The Neumann gap of a hexomino

· · A ·
· · B C
D E F ·

With ∂ψ/∂n = 0 on the boundary of these 6 unit squares, the continuum −∇² has λ₁ = 0. Bound λ₂. Refine the bounds with high-order elements.

Bounds are rounded outwards (lower ones down, upper ones up). Widths come from the printed bounds.

Let m be the mean of ψ on a square. Over adjacent pairs, Σ(m − m′)² ≤ ∫|∇ψ|², and the variance within the squares is at most ∫|∇ψ|²/π². Adding the variances between and within them gives 1/λ₂ ≤ 1/a + 1/π², where a is the gap of the squares' graph Laplacian.

The graph is a tree. Join every pair of squares by its path. By Cauchy–Schwarz, 6/a is at most the largest total length of the paths through one link.

link | smaller side | sizes | each side's summed distances to it | total length
BF | ABC | 3, 3 | 2, 3 | 3×3 + 3×2 + 3×3 = 24
EF | DE | 2, 4 | 1, 5 | 2×4 + 4×1 + 2×5 = 22
DE | D | 1, 5 | 0, 9 | 5 + 9 = 14
AB | A | 1, 5 | 0, 7 | 5 + 7 = 12
BC | C | 1, 5 | 0, 7 | 5 + 7 = 12

So a ≥ 1/4 and λ₂ ≥ 0.243. The Laplacian has the diagonal (1, 3, 1, 1, 2, 2). With 0.324 taken off it, the pivots are 0.676, 1.20, −0.160, 0.676, 0.197, 0.131. Only C's is negative, so a > 0.324 and λ₂ ≥ 0.313. From above, try a bilinear ψ with these corner values:

  ·   · −16 −17   ·
  ·   · −13 −13 −12
 24  19   2  −7 −13
 24  18   7   1   ·

Summed from A to F, ∫|∇ψ|² = (76 + 864 + 124 + 184 + 1236 + 600)/6 = 514, ∫ψ² = (7870 + 2574 + 4606 + 16348 + 5370 + 318)/36 = 6181/6 and ∫ψ = −1/4. Without its mean, ψ gives λ₂ ≤ 0.499. On triangles of diameter h, Crouzeix–Raviart elements with Liu's correction, and conforming linear ones, give these lower and upper bounds:

h | edges | lower | upper | width/upper | time
1 | 43 | 0.374 | 0.503 | 26% | 7 ms
1/2 | 158 | 0.406 | 0.457 | 11% | 10 ms
1/4 | 604 | 0.420 | 0.440 | 4.5% | 30 ms
1/8 | 2360 | 0.4259 | 0.4333 | 1.7% | 0.1 s (also bounding λ₃ to λ₆)

The finest mesh also proves λ₃ ≥ ρ = 1.43. For a normalized trial state u of energy Λ < ρ and a field σ with div σ = −Λu and σ·n = 0 on the walls, let η² = ∫|σ − ∇u|². Lehmann–Goerisch gives 1/λ₂ ≤ 1/Λ + ρη²/(Λ²(ρ − Λ)).

degree | triangles | η² | lower | upper Λ | width/upper | time
2 | 24 | 0.014 | 0.420 | 0.440 | 4.5% | 8 ms
3 | 96, graded | 0.00018 | 0.42940 | 0.42966 | 0.061% | 20 ms
4 | 168, graded | 4.9×10⁻⁶ | 0.4295230 | 0.4295301 | 0.0017% | 40 ms